Extinction rate of a population with threshold infection and coalescence

Each site of an infinite chain is empty (0) or holds a particle (1). Strings of adjacent sites change as follows:
1 → 0 at rate 1
100 → 110, 001 → 011 and 101 → 111 at rate 0.75 each
11 → 10 and 11 → 01 at rate 2 each
Bound the gap α above the empty state: the supremum of the rates at which the mean particle number decays exponentially from every finite start.

Bounds are rounded outwards (lower ones down, upper ones up). The percentage width comes from the printed bounds.

Let [w] count the occurrences of a pattern w, with * for any site, and let a prime denote the expected rate of change. Empty sites can be eliminated, as in [10] = [1] − [11]. Then
[1]′ = 0.5[1] − 5.5[11] − 0.75[1*1] + 0.75[111]
[11]′ = 1.5[1] − 7.5[11] − 4[111]
[1*1]′ = 1.5[11] − 2[1*1] − 5.5[111] + 1.5[1**1] − 3.5[1*11] − 3.5[11*1] + 1.5[1111]
[111]′ = 1.5[11] + 0.75[1*1] − 13.25[111] − 4[1111]

Lower bounds. These equations need not close. It is enough to find a combination F, at least a multiple of the particle number, with F′ ≤ −γF in every finite configuration; then α ≥ γ.
- F = [1] has F′ = 0.5[1] − 5.5[11] − 0.75[1*1] + 0.75[111]. On the configurations 1, 11, 101, 111, 1001, 1011, 1101, 1111, −F′/F is −0.50, 2.25, −0.13, 3.17, −0.50, 1.58, 1.58, 3.63. In general −F′ + 0.5F = 5.5[11] + 0.75[101] ≥ 0, which does not show decay.
- F = 50[1] − 24[11] = 26[1] + 24[01] has F′ = −11[1] − 95[11] − 37.5[1*1] + 133.5[111]. On the configurations 1, 11, 101, 111, 1001, 1011, 1101, 1111, −F′/F is 0.22, 1.54, 0.60, 1.25, 0.22, 1.31, 1.31, 1.07. In general −F′ − 0.22F = 4.28[11] + 96[011] + 37.5[101] ≥ 0, so α ≥ 0.22.
- F = 12[1] − 9[11] − [1*1] + 4[111] = 6[1] + 2[01] + [001] + 3[010] has F′ = −7.5[1] + 6[11] − 4[1*1] − 2.5[111] − 1.5[1**1] + 3.5[1*11] + 3.5[11*1] − 17.5[1111]. On the configurations 1, 11, 101, 111, 1001, 1011, 1101, 1111, −F′/F is 0.63, 0.60, 0.83, 0.81, 0.69, 0.71, 0.71, 1.37. In general −F′ − 0.6F = 0.3[010] + 0.6[101] + 4.4[111] + 2[0101] + 1.5[1001] + 2[1010] + 12[1111] ≥ 0, so α ≥ 0.6.

Upper bounds. Ending the process once its particles span more than 3 sites only speeds the decay. The shapes 1, 11, 101, 111 then have the generator G = [[−2.5,1.5,0,0], [6,−7.5,0,1.5], [2,0,−4.25,0.75], [0,6,5,−12.5]]. The vector f = (49, 54, 38, 44) has −Gf = (41.5, 45, 30.5, 36) ≤ 0.847f, so α ≤ 0.847. Widths 2, 4, 6, 9, 12 with f optimized give 1.10, 0.749, 0.684, 0.6653, 0.66303 (the last in 4 s).

An F with F′ ≥ −γF likewise gives α ≤ γ. Linear programs over the patterns up to each length, verified in integers, give:
length | α ≥ | α ≤ | seconds
1 | fails (≈ −0.50) | 5.00 | 0.2
2 | 0.232 | 1.43 | 0.2
3 | 0.631 | 0.940 | 0.2
4 | 0.6570 | 0.767 | 0.2
5 | 0.6616 | 0.708 | 0.3
6 | 0.66250 | 0.684 | 0.7
8 | 0.66271 | 0.6674 | 13

So 0.66271 ≤ α ≤ 0.66303, a width of 0.048% of the upper bound. Of the lengths tried, 2 is the first to prove exponential extinction.